Free energy of the three-state Potts antiferromagnet in a field on the kagome lattice with second neighbours

The infinite kagome lattice with second neighbours has sites A, B and C in each cell (x,y). The bonds are A–B, A–B(−1,0), A–B(0,−1), A–B(−1,1), A–C, A–C(−1,0), A–C(0,−1), A–C(1,−1), B–C, B–C(1,0), B–C(0,−1), B–C(1,−1) and their translates, where a bare letter means cell 0. Each site has a colour a, b or c. δᵢⱼ is 1 for equal colours, uᵢ is 1 for colour a, and both are otherwise 0. The Boltzmann weight has a factor (4/5)^δᵢⱼ for each bond and (3/4)^uᵢ for each site. Z sums these weights on a box of N sites with free boundaries. Bound p = lim (ln Z)/N, which is −βf per site.

Bounds are rounded outwards (lower ones down, upper ones up). Gaps and percentages come from the printed numbers.

Give the states a, b, c independent probabilities (2/7, 5/14, 5/14) on every site. By Gibbs–Bogoliubov, p is at least any state's entropy plus its mean log weight, here 1.0934 + (66/49) ln(4/5) + (2/7) ln(3/4), so p ≥ 0.7106.

Order the sites by y, then x, then letter, and write the weight as a product of one factor W per site, which depends on that site and on a few earlier ones, its shield. Summing over the last site turns its W into a number R(shield), and so on backwards, so each site multiplies Z by between min R and max R. Moving a positive factor from some sites in one W to their translates in another leaves p unchanged, and can make R more even. Each site is numbered 0, and its shield 1, 2, … is the first k of its list, but always includes those before the semicolon, with which it interacts.
A: C(−1,0), B(−1,0), C(1,−1), C(0,−1), B(0,−1); A(1,−1), C(2,−1)
B: A, C(1,−1), A(1,−1), C(0,−1); C(2,−1), B(−1,0), B(1,−1)
C: B, A, B(−1,0); C(−1,0), C(2,−1), C(1,−1), B(1,−1)
Shield states are listed up to exchanging b and c.

With nothing moved, only the sites that interact with site 0 matter.
A: W = (4/5)^(δ₀₁ + δ₀₂ + δ₀₃ + δ₀₄ + δ₀₅) · (3/4)^u₀. The 122 sums run from R(abbcc) = 0.600 + 2×0.640 = 1.880 to R(aaaaa) = 0.246 + 2 = 2.246.
B: W = (4/5)^(δ₀₁ + δ₀₂ + δ₀₃ + δ₀₄) · (3/4)^u₀. The 41 sums run from R(bbcc) = 0.750 + 2×0.640 = 2.030 to R(aaaa) = 0.307 + 2 = 2.307.
C: W = (4/5)^(δ₀₁ + δ₀₂ + δ₀₃) · (3/4)^u₀, so R(aaa) = 48/125 + 2 = 298/125, R(aab) = R(aba) = R(baa) = 12/25 + 4/5 + 1 = 57/25, R(abb) = R(bab) = R(bba) = 3/5 + 16/25 + 1 = 56/25, R(abc) = R(bac) = R(bca) = 3/5 + 2×4/5 = 11/5, R(bbb) = 3/4 + 64/125 + 1 = 1131/500, R(bbc) = R(bcb) = R(bcc) = 3/4 + 16/25 + 4/5 = 219/100.
Hence, rounding outwards, 1.880 × 2.030 × 219/100 ≤ e^(3p) ≤ 2.246 × 2.308 × 298/125, and 0.707 ≤ p ≤ 0.839.

At k = 3, move factors from 2,4 of A to 0,2 of B; 1,2 of A to 0,1 of C; 4,5 of A to 0,1 of C; 1 of B to 0 of A; 3 of B to 0 of A and 2 of C to 0 of A.
A: W = (4/5)^(δ₀₁ + δ₀₂ + δ₀₃ + δ₀₄ + δ₀₅) · (3/4)^u₀ · (23/24)^δ₂₄ · (38/39)^(δ₁₂ + δ₄₅) · (28/27)^(2u₀) · (21/20)^u₀. The 122 sums run from R(abcbb) = 0.633 + 0.478 + 0.747 = 1.858 to R(aaaba) = 0.3380 + 0.7795 + 0.9744 ≈ 2.092.
B: W = (4/5)^(δ₀₁ + δ₀₂ + δ₀₃ + δ₀₄) · (3/4)^u₀ · (24/23)^δ₀₂ · (27/28)^(u₁ + u₃). The 41 sums run from R(abac) = 0.446 + 0.776 + 0.744 = 1.966 to R(bbbb) = 0.750 + 0.427 + 1 = 2.177.
C: W = (4/5)^(δ₀₁ + δ₀₂ + δ₀₃) · (3/4)^u₀ · (39/38)^(2δ₀₁) · (20/21)^u₂, so R(aaa) = 2.290, R(aab) = 2.196, R(aba) = 0.506 + 0.800 + 1 = 2.306, R(abb) = 2.272, R(abc) = 2.232, R(baa) = 2.212, R(bab) = 2.166, R(bac) = 0.571 + 0.803 + 0.762 = 2.136, R(bba) = 2.274, R(bbb) = 2.289, R(bbc) = R(bcb) = 2.224, R(bca) = 2.243, R(bcc) = 2.233.
Hence, rounding outwards, 1.857 × 1.966 × 2.135 ≤ e^(3p) ≤ 2.092 × 2.178 × 2.306, and 0.684 ≤ p ≤ 0.785.

Next, arbitrary moved factors are optimized for each side separately, the lower one by a local search. The upper bound is then the Markov entropy decomposition, which replaces the entropy per site by that of a site given its shield. Gaps are relative to Δ = p − 0.7052, the gain over uniformly random states, which is 0.0250 at the midpoint of the best bounds.
k | shield states | p ≥ | p ≤ | gap/Δ | time
3 | 177 | 0.719 | 0.750 | 124% | 0.3 s
4 | 204 | 0.721 | 0.742 | 84% | 0.3 s
5 | 366 | 0.722 | 0.742 | 80% | 0.3 s
6 | 1,095 | 0.7260 | 0.7341 | 32% | 1 s
7 | 3,282 | 0.7290 | 0.7314 | 9.6% | 9 s

Adding C(2,−1) for A, B(1,−1) for B and B(1,−1) for C at k = 7 divides the gap by 3.4, while adding C(2,−1) for B and C(2,−1) for C at k = 5 removes 4.8% of it. The Bethe approximation, 0.7324, lies 4.0% of Δ above the best upper bound. At k = 5, the upper bound is 0.839 with nothing moved, 0.792 with one-site factors, 0.743 with pairs and 0.742 with triples, as with all factors.

The local distribution that attains the k = 7 upper bound has, uncertified, ⟨δᵢⱼ⟩ = 0.291 and ⟨uᵢ⟩ = 0.294, against 0.337 and 0.286 in the product state. With the weight (3/4)^(uᵢ) changed to w^(uᵢ), the bounds on p are these.
w | product state ≥ | k = 5 ≥ | k = 5 ≤
2/5 | 0.551 | 0.562 | 0.582
3/5 | 0.648 | 0.659 | 0.680
2/3 | 0.677 | 0.688 | 0.708
3/4 | 0.710 | 0.722 | 0.742
4/5 | 0.729 | 0.741 | 0.762
5/6 | 0.742 | 0.753 | 0.774
10/11 | 0.769 | 0.781 | 0.801